Effective mass along ∇z from the ground state's density, in a hexagonal lattice with space group P3̄

In the infinite continuum, H = −∇² + (∇²√ρ)/√ρ has ground state √ρ, where

ρ = 1 + 0.15 C₁ + 0.1 C₂
C₁ = cos(x + z) + cos(y − z) + cos(x − y − z)
C₂ = cos(2x − y + z) + cos(x − 2y − z) + cos(x + y − z)

The coordinates are the phases of the reciprocal basis vectors, in which ∇² = ∂x² + ∂x∂y + ∂y² + 0.25∂z². For small k along ∇z the lowest band is φ|k|². Bound φ = m/m*, which is also a mean-field condensate's superfluid fraction at this density.

Bounds are rounded outwards (lower ones down, upper ones up). Percentages come from the printed numbers.

For periodic u, the state √ρ exp(iκ(z + u)) has energy κ²J, where J = ⟨ρ|∇(z + u)|²⟩ is a mean over the cell. The best u is exact to order κ², so φ = min J/0.25. Term by term, 0.25 ≤ ρ ≤ 1.75, so φ ≥ 0.25. By Cauchy–Schwarz, any conserved current also gives a lower bound. A uniform one gives φ ≥ 1/⟨1/ρ⟩ ≥ 0.94, and straight streamlines (Leggett) the mean of each line's harmonic mean, φ ≥ 0.94. At fixed z, ρ averages to 1, so no u(z) improves on φ ≤ 1.

Any u has a residual r = ∇·ρ∇(z + u), and correcting it would lower J by exactly ⟨r (−∇·ρ∇)⁻¹ r⟩. Replacing ρ there by its extremes puts the minimum between J − R/0.25 and J − R/1.75, where R = ⟨r (−∇²)⁻¹ r⟩. These twelve waves are needed, with −∇²f = tf:

wave | t | mean square
f₁ = sin(x + z) − sin(y − z) − sin(x − y − z) | 1.25 | 3/2
f₂ = sin(2x − y + z) − sin(x − 2y − z) − sin(x + y − z) | 3.25 | 3/2
f₃ = sin x − sin y − sin(x − y) | 1 | 3/2
f₄ = sin(x + 2z) − sin(y − 2z) − sin(x − y − 2z) | 2 | 3/2
f₅ = sin(x − 2z) − sin(y + 2z) − sin(x − y + 2z) | 2 | 3/2
f₆ = sin 2x − sin 2y − sin(2x − 2y) | 4 | 3/2
f₇ = sin(2x − y − 2z) − sin(x − 2y + 2z) − sin(x + y + 2z) | 4 | 3/2
f₈ = sin(2x + 2z) − sin(2y − 2z) − sin(2x − 2y − 2z) | 5 | 3/2
f₉ = sin(2x − 2z) − sin(2y + 2z) − sin(2x − 2y + 2z) | 5 | 3/2
f₁₀ = sin(3x − 2y) − sin(2x + y) − sin(x − 3y) | 7 | 3/2
f₁₁ = sin(3x − y + 2z) − sin(2x − 3y − 2z) − sin(x + 2y − 2z) | 8 | 3/2
f₁₂ = sin(4x − 2y + 2z) − sin(2x − 4y − 2z) − sin(2x + 2y − 2z) | 13 | 3/2

∇z·∇C₁ = −0.25 f₁ and ∇z·∇C₂ = −0.25 f₂. So u = 0 has r = −0.0375 f₁ − 0.025 f₂ and R = 0.0375²×(3/2)/1.25 + 0.025²×(3/2)/3.25 ≈ 0.00197596, giving 0.9683 ≤ φ ≤ 0.9955. Next vary u in f₁ and f₂.

−∇·(C₁∇f₁) = −f₅ + (5/4) f₈
−∇·(C₂∇f₁) = −(1/4) f₃ − (1/2) f₆ − (3/4) f₉ − (5/4) f₁₀ + (3/2) f₁₁
−∇·(C₁∇f₂) = −(3/4) f₃ + f₄ + (3/2) f₆ − (7/4) f₉ + (9/4) f₁₀ + (5/2) f₁₁
−∇·(C₂∇f₂) = −2 f₇ + (13/4) f₁₂

With coefficients c₁ and c₂, J = 0.25 + 0.1125 c₁ + 0.075 c₂ + 1.875 c₁² + 4.875 c₂². Near its minimum, u = −0.03 f₁ − 0.008 f₂ has J ≈ 0.248025 and
r = 0.001 f₂ − 0.00165 f₃ + 0.0012 f₄ − 0.0045 f₅ + 0.0003 f₆ − 0.0016 f₇ + 0.005625 f₈ − 0.00435 f₉ − 0.00105 f₁₀ + 0.0075 f₁₁ + 0.0026 f₁₂.
Then R ≈ 4.85×10⁻⁵ (its largest parts being 31% from f₅, 22% from f₁₁ and 20% from f₈), so 0.99132 ≤ φ ≤ 0.99199. The best u has the symmetry of ∇z·∇ρ, and all such waves up to a cutoff give:

symmetrized waves in u | J/0.25 ≤ | φ ≥ | φ ≤ | width/(1 − φ) | time
13 with t ≤ 3.25 | 0.99202 | 0.99156 | 0.99195 | 4.8% | 1 ms
32 with t ≤ 7 | 0.99195 | 0.99174 | 0.99192 | 2.2% | 1 ms
72 with t ≤ 12.25 | 0.991896 | 0.991874 | 0.991893 | 0.23% | 2 ms
159 with t ≤ 21 | 0.9918898 | 0.9918882 | 0.9918896 | 0.017% | 3 ms
353 with t ≤ 36.25 | 0.99188932 | 0.99188928 | 0.99188932 | 0.00049% | 11 ms

So 1.00817700 ≤ m*/m ≤ 1.00817705. Second order in ρ − 1 gives 1 − 0.00197596/0.25, which is provably too high, by about 2.6% of 1 − φ. Along ∇x, φ lies in [0.97876, 0.97880], so that direction is heavier.

Changing the modulation gives:

ρ | second order | certified φ
1 + 0.075 C₁ + 0.05 C₂ | 0.99802 | [0.99801, 0.99802]
1 + 0.1 C₂ | 0.99885 | [0.99883, 0.99884]
1 + 0.15 C₁ | 0.99325 | [0.99314, 0.99315]